Consistent marginals for the spin-(3/2, ½) Ising chain with a field along z

Each cell n ∈ ℤ has spins aₙ and bₙ of lengths 3/2 and ½ (ħ = 1), and

H = Σₙ [−aˣₙbˣₙ − bˣₙaˣₙ₊₁ − aᶻₙ − bᶻₙ].

Bound the ground-state energy per cell, e, by requiring a cluster's density matrix to look translation invariant.

Gaps and percentages come from the printed, rounded numbers, unless stated otherwise.

On the consecutive sites a₁, b₁, a₂, b₂, a₃ (written a₁…a₃), sharing each term equally among its copies gives

K = −(1/2) (aˣ₁bˣ₁ + aˣ₂bˣ₂ + bˣ₁aˣ₂ + bˣ₂aˣ₃ + bᶻ₁ + bᶻ₂) − (1/3) (aᶻ₁ + aᶻ₂ + aᶻ₃),

whose translates add up to H. The sectors of K begin at −2.3067 for even parity of the number of steps down from all spins up and −2.264 for odd. So e ≥ −2.3067 (bounds are verified and rounded outwards). Averaged over translations, the true state has the same reduced density matrix (marginal) on a₁b₁a₂ and a₂b₂a₃, and minimizing ⟨K⟩ under that condition raises the bound to −2.2764. To see what matters, each row below requires one more operator to have the same mean on all its copies in the cluster. Each was picked for its gain and simplicity, from up to 13 tried at that step.

operator | copies' means in the previous optimal density matrix | e ≥ | part of the full gain so far | lost if only this row is dropped (from unrounded values)
(aᶻₙ)³ | 2.84, 2.22, 2.84 | −2.2838 | 76% | 2%
aʸₙbʸₙ | −0.136, −0.086 | −2.2810 | 85% | 0.7%
bʸₙaʸₙ₊₁ | −0.089, −0.122 | −2.2796 | 89% | 0.7%
aˣₙbˣₙ | 0.380, 0.370 | −2.2793 | 90% | 9%
bˣₙaˣₙ₊₁ | 0.369, 0.383 | −2.2787 | 92% | 9%
aᶻₙ | 1.228, 1.219, 1.228 | −2.2767 | 99% | 7%

The multipliers of these conditions add terms that cancel between translates. Rounded, they give the certificate

K′ = −0.22 aˣ₁bˣ₁ − 0.78 aˣ₂bˣ₂ − 0.78 bˣ₁aˣ₂ − 0.22 bˣ₂aˣ₃ − 0.14 aᶻ₁ − 0.72 aᶻ₂ − 0.14 aᶻ₃ − 0.5 bᶻ₁ − 0.5 bᶻ₂ + 0.02 (aᶻ₁)³ − 0.04 (aᶻ₂)³ + 0.02 (aᶻ₃)³ + 0.04 aʸ₁bʸ₁ − 0.04 aʸ₂bʸ₂ − 0.04 bʸ₁aʸ₂ + 0.04 bʸ₂aʸ₃.

The sectors of K′ begin at −2.2768 for even parity and −2.258 for odd. So e ≥ −2.2768. The last row's −2.2767 uses the multipliers before rounding, and the full −2.2764 uses all the conditions, in separate certificates.

Matrix-product states of bond dimension χ give e ≤ −2.258 (χ = 2) and −2.259 (χ = 4 to 32). The best product state found has −2.2361, so the correlation energy is about 0.0229. The table's three lower bounds impose no condition, equal means for the terms of H, and equal marginals. The gap from the third to −2.259 is given relative to the correlation energy.

best cluster tried of each length | states | no condition | terms of H | marginals | gap | time
a₁b₁a₂ | 32 | −2.314 | −2.314 | −2.314 | 240% | 0.03 s
a₁…b₂ | 64 | −2.366 | −2.289 | −2.289 | 131% | 0.05 s
a₁…a₃ | 256 | −2.3067 | −2.278 | −2.2764 | 76% | 0.6 s
a₁…b₃ | 512 | −2.321 | −2.272 | −2.272 | 57% | 3 s

Hence −2.272 ≤ e ≤ −2.259. The lower bound comes from the marginals on a₁…b₃, by a separate certificate that is not printed. On a₁…b₃, operators outside H add nothing to the digits of −2.272.

uncertified mean | optimum on 5 spins | on 6 | trial state
aˣₙbˣₙ | 0.376 | 0.378 | 0.396
bˣₙaˣₙ₊₁ | 0.376 | 0.378 | 0.396
aᶻₙ | 1.226 | 1.218 | 1.189
bᶻₙ | 0.298 | 0.297 | 0.279
(aᶻₙ)³ | 2.584 | 2.559 | 2.475
aʸₙbʸₙ | −0.095 | −0.091 | −0.072
bʸₙaʸₙ₊₁ | −0.095 | −0.091 | −0.072

The optimum has entropy under 0.01 bits on a₁…a₃ but 0.87 on a₁b₁a₂, a drop that no translation-invariant state can have. On a₁…b₃ the drop is 0.89 bits.

With coefficient g on O = aᶻₙ + bᶻₙ, equal marginals within a₁…a₃ and freshly optimized trial states with χ ≤ 16 give:

g | e ≥ | e ≤ | product state | gap | ⟨O⟩ at the optimum | in the trial state
−0.25 | −1.551581 | −1.551580 | −1.551524 | 1.8% | 0.409 | 0.409
−0.5 | −1.701268 | −1.701173 | −1.700184 | 9.6% | 0.782 | 0.780
−1 | −2.2764 | −2.259 | −2.2361 | 76% | 1.524 | 1.468
−1.5 | −3.1464 | −3.1401 | −3.0233 | 5.4% | 1.866 | 1.883
−2 | −4.1016 | −4.0997 | −4.0000 | 1.9% | 1.940 | 1.944